Two-electron density-matrix bounds for vinylallene (C₅H₆), (10e, 10o)

The model geometry is Cs, with these bond lengths in Å: C1–C2 1.33; C2–C3 1.45; C3–C4 1.31; C4–C5 1.29; C1–H1 1.08; C1–H2 1.08; C2–H3 1.08; C3–H4 1.08; C5–H5, C5–H6 1.08. Angles: C3–C4–C5 180°, C4–C3–C2 123°, C1–C2–C3 123°, H4–C3–C2 117°, H3–C2–C3 116°, H1–C1–C2 122°, H2–C1–C2 122°, H5–C5–C4 122°. Dihedrals: H5–C5–C3–C2 −90°, C4–C3–C2–C1 180°, H4–C3–C2–C1 0°, H3–C2–C3–C4 0°, H1–C1–C2–C3 0°, H2–C1–C2–C3 180°. H is the Coulomb Hamiltonian of 10 electrons in the 10 natural orbitals of a ¹A′ CASSCF/cc-pVDZ solution, with 13 inner orbitals (12 a′, 1 a″) kept full. This finite model is defined by its integrals in double precision, and its lower bounds say nothing about the continuum.

Orbitals (Cs labels; main atomic weights):
1 (a′): σ(C1–C2); C1 2p 32%, C2 2s 26%, C2 2p 22%
2 (a′): σ(C2–H3); C2 2p 51%, H3 1s 35%
3 (a″): π(C–C); C2 2p 34%, C3 2p 31%, C1 2p 20%
4 (a′): π(C4–C5); C5 2p 53%, C4 2p 46%
5 (a″): π(C1–C2, C3–C4); C1 2p 31%, C4 2p 31%, C3 2p 21%
6 (a″): π*(C1–C2, C3–C4); C4 2p 33%, C1 2p 30%, C3 2p 18%
7 (a′): π*(C4–C5); C4 2p 50%, C5 2p 47%
8 (a″): π*(C–C); C2 2p 34%, C3 2p 30%, C1 2p 19%
9 (a′): σ*(C2–H3); H3 1s 41%, C2 2s 31%
10 (a′): σ*(C1–C2); C2 2p 39%, C1 2p 20%, C1 2s 20%

The determinant Φ with occupations |2222200000⟩ lies at −192.7615 hartree. E is H's lowest singlet eigenvalue, in millihartree (mEh) from there, and −E will be called the correlation energy. How closely does each positivity condition bound E, and what does it forbid?

Energy bounds are rounded outwards (lower ones down, upper ones up). The gaps and percentages that follow come from the printed numbers, and are rounded down where marked ≥.

⟨H⟩ is linear in the one- and two-electron density matrices (the moments), so its minimum under conditions that every state obeys is a lower bound, here certified in interval arithmetic. The minimizing moments are called the optimum. With annihilators a, occupations n = a†a and their total N, ⟨B†B⟩ ≥ 0 for any linear combination B of monomials aa (D), a†a† (Q) or a†a (G). For aaa (T1) or a†aa (T2), the three-electron terms cancel in ⟨B†B + BB†⟩ ≥ 0. The moments are spin-invariant, and obey the sum rules ⟨X(N − 10)⟩ = ⟨XS_z⟩ = 0 for X = 1 or a†a. So the 10 electrons form 15 singlet and 30 triplet pairs, as do the 10 holes. The 1,358 distinct moments fill blocks of these sizes.
operators | A′ | A″
D, Q, spin 0 | 31 | 24
D, Q, spin 1 | 21 | 24
G, spin 0 | 52 | 48
G, spin 1 | 52 | 48
T1, spin 1/2 | 166 | 164
T1, spin 3/2 | 56 | 64
T2, spin 1/2 | 504 | 496
T2, spin 3/2 | 222 | 228

H couples Φ by V = 135 mEh to a function with occupations |2220202000⟩ that lies Δ = 683 above it, so those two alone reach about Δ/2 − √(V² + Δ²/4) = −26. Full CI (9,772 ¹A′ functions) gives a state Ψ with the leading weights |2222200000⟩ 0.878, |2220202000⟩ 0.031, |2212110100⟩ 0.025, |2222020000⟩ 0.022, |2202220000⟩ 0.0052, |2202200200⟩ 0.0045 and occupations 1.984, 1.980, 1.944, 1.928, 1.909, 0.094, 0.072, 0.053, 0.019, 0.016. Ψ proves E ≤ −127.655 and is numerically exact, so a lower bound's gap to that is its own slack. Among cheaper upper bounds, CISD (183 functions) gives −116.9, CISDT (1,035 functions) gives −117.2 and CISDTQ (3,333 functions) gives −127.24.

In the ladder, Pauli caps each spin orbital at one electron. An eigenvalue is the least value of a condition's mean square over B with coefficients of norm 1, and the last column has those below −10⁻⁵ of the next two conditions, at each optimum.
conditions | E ≥ | gap | gap over −E | seconds | eigenvalues
D | −7178 | 7050.345 | 5523% | 1.3 | Q −4.0, G −20
D+Pauli | −5074 | 4946.345 | 3875% | 1.2 | Q −1.0, G −7.2
DQ | −1878 | 1750.345 | 1371% | 1.7 | G −4.0, T1 −0.50
DG | −142.39 | 14.735 | 12% | 1.9 | Q −0.035, T1 −0.035
DQG | −139.28 | 11.625 | 9.1% | 2.0 | T1 −0.0077, T2 −0.014
DQG+T1 | −130.99 | 3.335 | 2.6% | 4.7 | T2 −0.0060
DQG+T2 | −127.949 | 0.294 | 0.23% | 40 | –
DQG+T1+T2 | −127.949 | 0.294 | 0.23% | 48 | –

D alone lets orbital 1 [σ(C1–C2)] hold 4.75 electrons, and Pauli closes 30% of the D gap.

The D+Pauli optimum violates Q, for example on orbital 4 [π(C4–C5)]. For B = a†₄↑a†₄↓, B†B = (1−n₄↑)(1−n₄↓) = 1 − n₄↑ − n₄↓ + n₄↑n₄↓ has the mean 0.035 in Ψ, but −0.979 in that optimum. In all, Q closes 65% of the D+Pauli gap. Imposing this inequality alone gives E ≥ −4766, or 9.6% of the gain from Q.

The DQ optimum violates G, for example on orbitals 4 [π(C4–C5)] and 10 [σ*(C1–C2)]. For B = a†₄↑a₁₀↓, B†B = (1−n₄↑)n₁₀↓ = n₁₀↓ − n₄↑n₁₀↓ has the rounded mean 0.000 in Ψ, but −0.635 in that optimum. In all, G closes 99.3% of the DQ gap. Imposing this inequality alone gives E ≥ −1876, or 0.1% of the gain from G. All of G on these 2 orbitals gives E ≥ −1874, or 0.2% of that gain.

The DG optimum violates Q, for example on orbitals 4 [π(C4–C5)], 5 [π(C1–C2, C3–C4)] and 6 [π*(C1–C2, C3–C4)]. Take B₁ = a†₆↑a†₆↓, B₂ = a†₄↑a†₄↓ and B₃ = a†₅↑a†₅↓.
rounded mean of | Ψ | DG
B₁†B₁ = (1−n₆↑)(1−n₆↓) = 1 − n₆↑ − n₆↓ + n₆↑n₆↓ | 0.936 | 0.936
B₂†B₂ = (1−n₄↑)(1−n₄↓) = 1 − n₄↑ − n₄↓ + n₄↑n₄↓ | 0.035 | 0.037
B₃†B₃ = (1−n₅↑)(1−n₅↓) = 1 − n₅↑ − n₅↓ + n₅↑n₅↓ | 0.028 | 0.036
B₁†B₂ = a₆↓a₆↑a†₄↑a†₄↓ = a†₄↑a†₄↓a₆↓a₆↑ | −0.004 | −0.046
B₁†B₃ = a₆↓a₆↑a†₅↑a†₅↓ = a†₅↑a†₅↓a₆↓a₆↑ | −0.148 | −0.175
B₂†B₃ = a₄↓a₄↑a†₅↑a†₅↓ = a†₅↑a†₅↓a₄↓a₄↑ | 0.002 | −0.013
For B = B₁ + 2B₂ + 4B₃, the last column gives ⟨B†B⟩ = 0.936 + 4×0.037 + 16×0.036 − 4×0.046 − 8×0.175 − 16×0.013 = −0.132, against 0.356 in Ψ. In all, Q closes 21% of the DG gap. Imposing this 3×3 block alone gains next to nothing. All of Q on these 3 orbitals gains next to nothing.

The DQG optimum violates T1, for example on orbitals 3 [π(C–C)], 5 [π(C1–C2, C3–C4)], 6 [π*(C1–C2, C3–C4)] and 8 [π*(C–C)]. Take B₁ = a₈↓a₈↑a₅↑ and B₂ = a₈↓a₆↑a₃↑ (braces are anticommutators).
rounded mean of | Ψ | DQG
{B₁†, B₁} = n₅↑n₈↑n₈↓ + (1−n₅↑)(1−n₈↑)(1−n₈↓) = 1 − n₅↑ − n₈↑ − n₈↓ + n₅↑n₈↑ + n₅↑n₈↓ + n₈↑n₈↓ | 0.0300 | 0.0413
{B₂†, B₂} = n₃↑n₆↑n₈↓ + (1−n₃↑)(1−n₆↑)(1−n₈↓) | 0.0118 | 0.0032
{B₁†, B₂} = [n₈↓ + (1−n₈↓)]a†₅↑a†₈↑a₆↑a₃↑ = a†₅↑a†₈↑a₆↑a₃↑ | −0.0166 | −0.0154
In the last column the cross term's size exceeds the Cauchy–Schwarz limit √(0.0413×0.0032) = 0.0115. For B = B₁ + 2B₂, ⟨B†B + BB†⟩ = 0.0413 + 4×0.0032 − 4×0.0154 = −0.0075, against 0.0108 in Ψ. In all, T1 closes 71% of the DQG gap. Imposing this 2×2 block alone gives E ≥ −139.21, or 0.8% of the gain from T1. All of T1 on these 4 orbitals gives E ≥ −138.54, or 8.9% of that gain.

The DQG optimum violates T2, for example on orbitals 3 [π(C–C)], 5 [π(C1–C2, C3–C4)], 6 [π*(C1–C2, C3–C4)] and 8 [π*(C–C)]. Take B₁ = a†₈↓a₆↑a₃↑ and B₂ = a†₈↓a₈↑a₅↑.
rounded mean of | Ψ | DQG
{B₁†, B₁} = n₃↑n₆↑(1−n₈↓) + (1−n₃↑)(1−n₆↑)n₈↓ = n₈↓ + n₃↑n₆↑ − n₃↑n₈↓ − n₆↑n₈↓ | 0.0303 | 0.0386
{B₂†, B₂} = n₅↑n₈↑(1−n₈↓) + (1−n₅↑)(1−n₈↑)n₈↓ | 0.0122 | 0.0035
{B₁†, B₂} = [(1−n₈↓) + n₈↓]a†₃↑a†₆↑a₈↑a₅↑ = a†₃↑a†₆↑a₈↑a₅↑ | −0.0166 | −0.0154
In the last column the cross term's size exceeds the Cauchy–Schwarz limit √(0.0386×0.0035) = 0.0116. For B = B₁ + 2B₂, ⟨B†B + BB†⟩ = 0.0386 + 4×0.0035 − 4×0.0154 = −0.0090, against 0.0127 in Ψ. In all, T2 closes 97% of the DQG gap. Imposing this 2×2 block alone gives E ≥ −139.23, or 0.4% of the gain from T2. All of T2 on these 4 orbitals gives E ≥ −138.46, or 7.2% of that gain.

T2 closes 91% of the DQG+T1 gap. Its eigenvalue −0.0060 at that optimum belongs to B = 0.50 n₇↑a₄↑ + 0.48 n₇↓a₄↑ − 0.44 n₄↓a₄↑ − 0.27 a†₄↓a₇↓a₇↑ − 0.18 a†₅↑a₆↑a₄↑ + …

The optima's moments, here and above, are uncertified. In this selection, n with no arrow counts both spins, and S is an orbital's spin.
rounded mean of | Ψ | DQG+T1+T2 | DQG+T1 | DQG | DQ
n₁ | 1.984 | 1.984 | 1.983 | 1.980 | 1.000
n₂ | 1.980 | 1.980 | 1.977 | 1.978 | 1.000
n₃ | 1.944 | 1.944 | 1.943 | 1.939 | 1.000
n₄ | 1.928 | 1.928 | 1.926 | 1.925 | 1.000
n₅ | 1.909 | 1.908 | 1.905 | 1.894 | 1.000
n₆ | 0.094 | 0.094 | 0.099 | 0.106 | 1.000
n₇ | 0.072 | 0.072 | 0.074 | 0.075 | 1.000
n₈ | 0.053 | 0.054 | 0.054 | 0.060 | 1.000
n₉ | 0.019 | 0.020 | 0.020 | 0.022 | 1.000
n₁₀ | 0.016 | 0.017 | 0.017 | 0.019 | 1.000
a†₇↑a†₇↓a₄↓a₄↑ | −0.182 | −0.182 | −0.183 | −0.186 | −0.001
a†₆↑a†₆↓a₅↓a₅↑ | −0.148 | −0.148 | −0.151 | −0.171 | 0.235
a†₆↑a†₆↓a₃↓a₃↑ | −0.074 | −0.074 | −0.074 | −0.075 | −0.246
S₆·S₈ | −0.019 | −0.019 | −0.017 | −0.012 | 0.081
S₃·S₅ | −0.019 | −0.019 | −0.017 | −0.012 | 0.038

So −127.949 ≤ E ≤ −127.655. CISD provably holds at least 116.9/139.28 ≥ 83.9% of the correlation energy by DQG, and 116.9/127.949 ≥ 91.3% by DQG+T1+T2.